Ising model on the Shastry–Sutherland lattice, with J₁, J₂, J₃, J₅ and h

The infinite Shastry–Sutherland lattice has sites (1,−2), (−2,−1), (2,1), (−1,2), repeated with periods (6,0) and (0,6), with metric R² = x² + y². Each site has a spin σ = ±1, and H = Σ J σᵢσⱼ − Σ h σᵢ, counting each pair once, with couplings labelled by symmetry class.

class | R² | example | pairs per site
1 | 8 | (4,−1) to (2,1) | 1/2
2 | 10 | (2,1) to (−1,2) | 2
3 | 20 | (−2,−1) to (2,1) | 1
5 | 34 | (1,−2) to (−4,1) | 2

Bound the ground-state energy per site, E₀, for (J₁, J₂, J₃, J₅, h) = (−3, 1, 3, 2, 1), (3, 1, 1, −1, 6), (5, 1, −1, 1, 3), (8, −6, 1, 3, 2) and (10, 1, 9, 9, 14).

With spatial averages M = ⟨σ⟩ and C = ⟨σᵢσⱼ⟩, the energy per site is E = (1/2)J₁C₁ + 2J₂C₂ + J₃C₃ + 2J₅C₅ − hM. An inequality that holds in every state of a small cluster can be averaged over all the cluster's symmetry images. That makes it a linear constraint on these moments in any configuration, periodic or not. Below, a, b, c, … are the values on a cluster's sites, in order, and brackets give the classes of their pairs. Each step adds a constraint that the last optimum violates, and minimizes E again. The steps were picked from a wider search, with the final certificate known.

For (−3, 1, 3, 2, 1), E = −M − (3/2)C₁ + 2C₂ + 3C₃ + 4C₅. Term by term, E ≥ −23/2 at the moments (M, C₁, C₂, C₃, C₅) = (1, 1, −1, −1, −1).
On the pair a (−2,−1), b (2,1) [in class 3], L₁ = ⟨(1−a)(1−b)⟩ = 1 − 2M + C₃ ≥ 0. It was −2 at the last optimum; now linear programming gives E ≥ −21/2 at (0, 1, −1, −1, −1).
On the triangle a (−2,−1), b (2,1), c (1,4) [bc in class 2; ab in 3; ac in 5], ⟨(a+b+c)²⟩ = 3 + 2C₂ + 2C₃ + 2C₅ ≥ 1, as the sum is odd, so L₂ = 1 + C₂ + C₃ + C₅ ≥ 0. It was −2; now E ≥ −13/2 at (0, 1, 1, −1, −1).
On (4,−1), (2,1), (−1,2) [ab in 1; bc in 2; ac in 5], (a−b+c)² ≥ 1 gives L₃ = 1 − C₁ − C₂ + C₅ ≥ 0. It was −2; now E ≥ −11/2 at (1, 1, −1, 1, −1).
On (2,1), (−1,2) [in class 2], L₄ = ⟨(1−a)(1−b)⟩ = 1 − 2M + C₂ ≥ 0. It was −2; now E ≥ −29/6 at (1/3, 1, −1/3, −1/3, −1/3).
On the square a (1,−2), b (−2,−1), c (2,1), d (−1,2) [ab, ac, bd, cd in 2; ad, bc in 3], ⟨(a+b+c+d−1)²⟩ = 5 − 8M + 8C₂ + 4C₃ ≥ 1, so L₅ = 1 − 2M + 2C₂ + C₃ ≥ 0. It was −2/3; now E ≥ −9/2 at (1/2, 0, 0, 0, −1).
The certificate is E + 9/2 = (5/2)L₂ + (3/2)L₃ + (1/2)L₅, in which no term is negative. From above, a search of periodic cells suggests σ = −1 only where x ≡ 0 mod 2 (4-site cell). Per cell 0 of 2, 8 of 8, 0 of 4 and 8 of 8 pairs are antiparallel, and the moments are (0, 1, −1, 1, −1), so E₀ = −9/2.
Relative to the ordering energy (a uniformly random configuration’s energy minus this one’s), 9/2, the gap went 156%, 133%, 44%, 22%, 7.4%, 0, and dropping one constraint reopens it to 111% (L₂), 44% (L₃) or 7.4% (L₅).

For (3, 1, 1, −1, 6), E = −6M + (3/2)C₁ + 2C₂ + C₃ − 2C₅. With L₁ to L₅, E ≥ −13/2 at (1, −1, 1, 1, 1).
On (4,−1), (2,1) [in class 1], L₆ = ⟨(1−a)(1−b)⟩ = 1 − 2M + C₁ ≥ 0. It was −2; now E ≥ −5 at (1/2, 0, 0, 0, 1).
On (4,−1), (−1,2), (1,4) [bc in 1; ab, ac in 5], (b+c−a)² ≥ 1 gives L₇ = 1 + C₁ − 2C₅ ≥ 0. It was −1; now E ≥ −4 at (1/2, 0, 0, 0, 1/2).
The certificate is E + 4 = (3/4)L₁ + (3/2)L₄ + (1/4)L₅ + (1/2)L₆ + L₇. Take σ = −1 only where y ≡ 4, 11 mod 12 (8-site cell). Per cell 2 of 4, 8 of 16, 4 of 8 and 4 of 16 pairs are antiparallel, which matches the optimum, so E₀ = −4.
Relative to the ordering energy, 4, the gap went 63%, 25%, 0, and dropping one constraint reopens it to 38% (L₁), 38% (L₄), 7.5% (L₅), 13% (L₆) or 25% (L₇). For general couplings the multipliers are (2J₃ + h − J₁ − 4J₂ − 2J₅)/4 on L₁, (h − J₁ − 2J₃ − 2J₅)/2 on L₄, (J₁ + 4J₂ + 2J₃ + 2J₅ − h)/4 on L₅, (J₁ + 2J₅)/2 on L₆ and −J₅ on L₇. Varying h alone, the proof holds for 3 ≤ h ≤ 7. Below 3 the structure is beaten by σ = −1 only where x ≡ 2 mod 3 (4-site cell), with moments (0, −1, 0, −1, 0). Above 7 it is beaten by σ = +1 everywhere, with moments (1, 1, 1, 1, 1).

For (5, 1, −1, 1, 3), E = −3M + (5/2)C₁ + 2C₂ − C₃ + 2C₅. With L₁ to L₇, E ≥ −15/2 at (0, −1, −1, 1, −1).
On the sites of L₇, (a+b+c)² ≥ 1 gives L₈ = 1 + C₁ + 2C₅ ≥ 0. It was −2; now E ≥ −11/2 at (0, −1, −1, 1, 0).
On (2,1), (−1,2), (1,4) [bc in 1; ab, ac in 2], (a+b+c)² ≥ 1 gives L₉ = 1 + C₁ + 2C₂ ≥ 0. It was −2; now E ≥ −25/6 at (1/3, −1/3, −1/3, 1, −1/3).
On a (4,−1), b (2,1), c (−1,2), d (1,4) [ab, cd in 1; bc, bd in 2; ac, ad in 5], ⟨(a+b+c+d−1)²⟩ = 5 − 8M + 4C₁ + 4C₂ + 4C₅ ≥ 1, so L₁₀ = 1 − 2M + C₁ + C₂ + C₅ ≥ 0. It was −2/3; now E ≥ −7/2 at (0, −1, 0, 1, 0).
The certificate is E + 7/2 = (1/4)L₈ + (1/4)L₉ + (3/2)L₁₀ + (1/2)(1 + C₁) + (1 − C₃). Take σ = −1 only where 3x + y ≡ 1, 11 mod 12 (8-site cell). Per cell 4 of 4, 8 of 16, 0 of 8 and 8 of 16 pairs are antiparallel, which matches the optimum, so E₀ = −7/2.
Relative to the ordering energy, 7/2, the gap went 114%, 57%, 19%, 0, and dropping one constraint reopens it to 14% (L₈), 14% (L₉) or 19% (L₁₀). As C₅ = (1/2)L₈ − (1/2)(1 + C₁), any configuration within ε of E₀ has −ε ≤ C₅ ≤ 2ε.

For (8, −6, 1, 3, 2), E = −2M + 4C₁ − 12C₂ + C₃ + 6C₅. With L₁ to L₁₀, E ≥ −17 at (0, −1, 1, −1, 0).
On the sites of L₉, (b+c−a)² ≥ 1 gives L₁₁ = 1 + C₁ − 2C₂ ≥ 0. It was −2; now E ≥ −10 at (1/2, 0, 1/2, 0, −1/2).
On (1,−2), (−4,1) [in class 5], L₁₂ = ⟨(1−a)(1−b)⟩ = 1 − 2M + C₅ ≥ 0. It was −1/2, but (1/4, 0, 1/2, −1/2, −1/2) still reaches −10.
On (1,−2), (2,1), (−1,2) [ab, bc in 2; ac in 3], (a−b+c)² ≥ 1 gives L₁₃ = 1 − 2C₂ + C₃ ≥ 0. It was −1/2; now E ≥ −19/2 at (1/4, 0, 1/2, 0, −1/2).
On the sites of L₁₀, ⟨(a−b+c+d−1)²⟩ = 5 − 4M − 4C₂ + 4C₅ ≥ 1, so L₁₄ = 1 − M − C₂ + C₅ ≥ 0. It was −1/4; now E ≥ −9 at (0, 0, 1/2, 0, −1/2).
The certificate is E + 9 = L₃ + (3/2)L₈ + (7/2)L₁₁ + L₁₃ + 2L₁₄. Take σ = −1 only where y ≡ 1, 2, 4, 5 mod 12 (8-site cell). Per cell 2 of 4, 4 of 16, 4 of 8 and 12 of 16 pairs are antiparallel, which matches the optimum, so E₀ = −9.
Relative to the ordering energy, 9, the gap went 89%, 11%, 11%, 5.6%, 0, and dropping one constraint reopens it to 22% (L₃), 22% (L₈), 67% (L₁₁), 11% (L₁₃) or 5.6% (L₁₄). The simpler choice of σ = −1 only where x ≡ 2 mod 3 (4-site cell) has moments (0, −1, 0, −1, 0), so the certificate's nonzero terms are L₃ = 2 and L₁₄ = 1, and it lies 2 + 2·1 = 4 above the lower bound.

For (10, 1, 9, 9, 14), E = −14M + 5C₁ + 2C₂ + 9C₃ + 18C₅. With L₁ to L₁₄, E ≥ −88/5 at (1/5, 1/5, 1/5, −3/5, −3/5).
On a (4,−7), b (2,−5), c (5,−4), d (1,−2), e (7,−2), f (−2,−1), g (4,−1), k (10,−1), l (−4,1), m (2,1), o (8,1), p (−1,2), r (5,2), s (1,4), t (4,5), u (2,7), add these lines, whose means follow the arrows:
  −(a + k + l + u) − 2(b + f + o + t) − 4(c + d + e + g + m + p + r + s) → −44M
  2(ce + ps) + ab + fl + ko + tu → 8C₁
  cg + dg + dm + eg + gr + mp + mr + ms − (bc + bd + df + eo + fp + or + rt + st) → 0, in class 2
  6(cd + dp + er + rs) + 2(bg + fm + go + mt) → 32C₃
  4(cm + em + gp + gs) + 2(ad + ae + be + ck + co + dl + fs + kr + ls + pt + pu + ru) → 40C₅
  bf + ot − 2dr → 0, in a further class 4, with R² = 32
  2(cp + es) − 2(ak + lu) → 0, in a further class 9, with R² = 72
Over 2¹⁶ states the least sum is −44, so L₁₅ = 11 − 11M + 2C₁ + 8C₃ + 10C₅ ≥ 0. It was −8/5; now E ≥ −766/47 at (11/47, 3/47, −3/47, −19/47, −25/47).
On a (−2,−7), b (2,−5), c (−1,−4), d (−5,−2), e (1,−2), f (7,−2), g (−2,−1), k (4,−1), l (−4,1), m (2,1), o (−7,2), p (−1,2), r (5,2), s (1,4), t (−2,5), u (2,7), add:
  −3(a + b + d + f + o + r + t + u) − 4(e + g + m + p) − 6(c + k + l + s) → −64M
  3(ce + gl + km + ps) → 12C₁
  3(ac + fk + lo + su) + eg + em + gp + mp → 16C₂
  4(ep + gm) + 3(ab + bk + cd + do + fr + lt + rs + tu) → 32C₃
  6(cm + el + gs + kp) + 3(ad + ae + bf + ck + cl + fm + go + ks + ls + ot + pu + ru) → 60C₅
  3(cp + es + gk + lm) − 3(ag + ef + mu + op) → 0, in a further class 6, with R² = 36
Over 2¹⁶ states the least sum is −56, so L₁₆ = 14 − 16M + 3C₁ + 4C₂ + 8C₃ + 15C₅ ≥ 0. It was −48/47; now E ≥ −842/53 at (9/53, −15/53, −1/53, −33/53, −19/53).
On the sites of L₁₆, add:
  −(a + b + d + f + o + r + t + u) − 2(c + e + g + k + l + m + p + s) → −24M
  2(ce + gl + km + ps) → 8C₁
  ac + cg + eg + ek + em + fk + gp + lo + lp + mp + ms + su → 12C₂
  2(ep + gm) + ab + bk + cd + do + fr + lt + rs + tu → 12C₃
  2(cm + el + gs + kp) + ad + ae + bf + ck + cl + fm + go + ks + ls + ot + pu + ru → 20C₅
  cp + es + gk + lm − (ag + ef + mu + op) → 0, in class 6
Over 2¹⁶ states the least sum is −20, so L₁₇ = 5 − 6M + 2C₁ + 3C₂ + 3C₃ + 5C₅ ≥ 0. It was −16/53; now E ≥ −524/33 at (5/33, −1/11, 1/33, −19/33, −5/11).
The certificate is E + 524/33 = (83/264)L₂ + (79/33)L₈ + (89/132)L₁₅ + (53/132)L₁₆ + (7/264)L₁₇. Take σ = −1 only at (2,−11), (1,−8), (2,−5), (8,−5), (−5,−2), (1,−2), (−8,−1), (−2,−1), (2,1), (8,1), (14,1), (−1,2), (5,2), (11,2), (13,4), (−8,5), (−2,5), (−1,8), (5,8), (7,10), (−2,11), (4,11), with periods (18,12), (−12,18) (52-site cell). Per cell 14 of 26, 48 of 104, 40 of 52 and 76 of 104 pairs are antiparallel, and the moments are (2/13, −1/13, 1/13, −7/13, −6/13), so −524/33 ≤ E₀ ≤ −202/13. The gap, (83/264)·(1/13) + (89/132)·(3/13) + (53/132)·(5/13) + (7/264)·(3/13) = 146/429, comes from L₂ = 1/13, L₁₅ = 3/13, L₁₆ = 5/13 and L₁₇ = 3/13. The search did not close it.
Relative to the ordering energy, 202/13, the gap went 13%, 4.9%, 2.2%, 2.2%, and dropping one constraint widens it to 4.4% (L₂), 24% (L₈), 5.2% (L₁₅) or 4.3% (L₁₆). Dropping another loses only 0.052% (L₁₇) of that energy. The simpler choice of σ = −1 only where y ≡ 1, 2, 8, 10 mod 15 (20-site cell) has moments (1/5, 1/5, −1/5, −1/5, −3/5), so the certificate's nonzero term is L₁₅ = 8/5, and it lies (89/132)·(8/5) = 178/165 above the lower bound.

The searches whose results were kept took 4 s.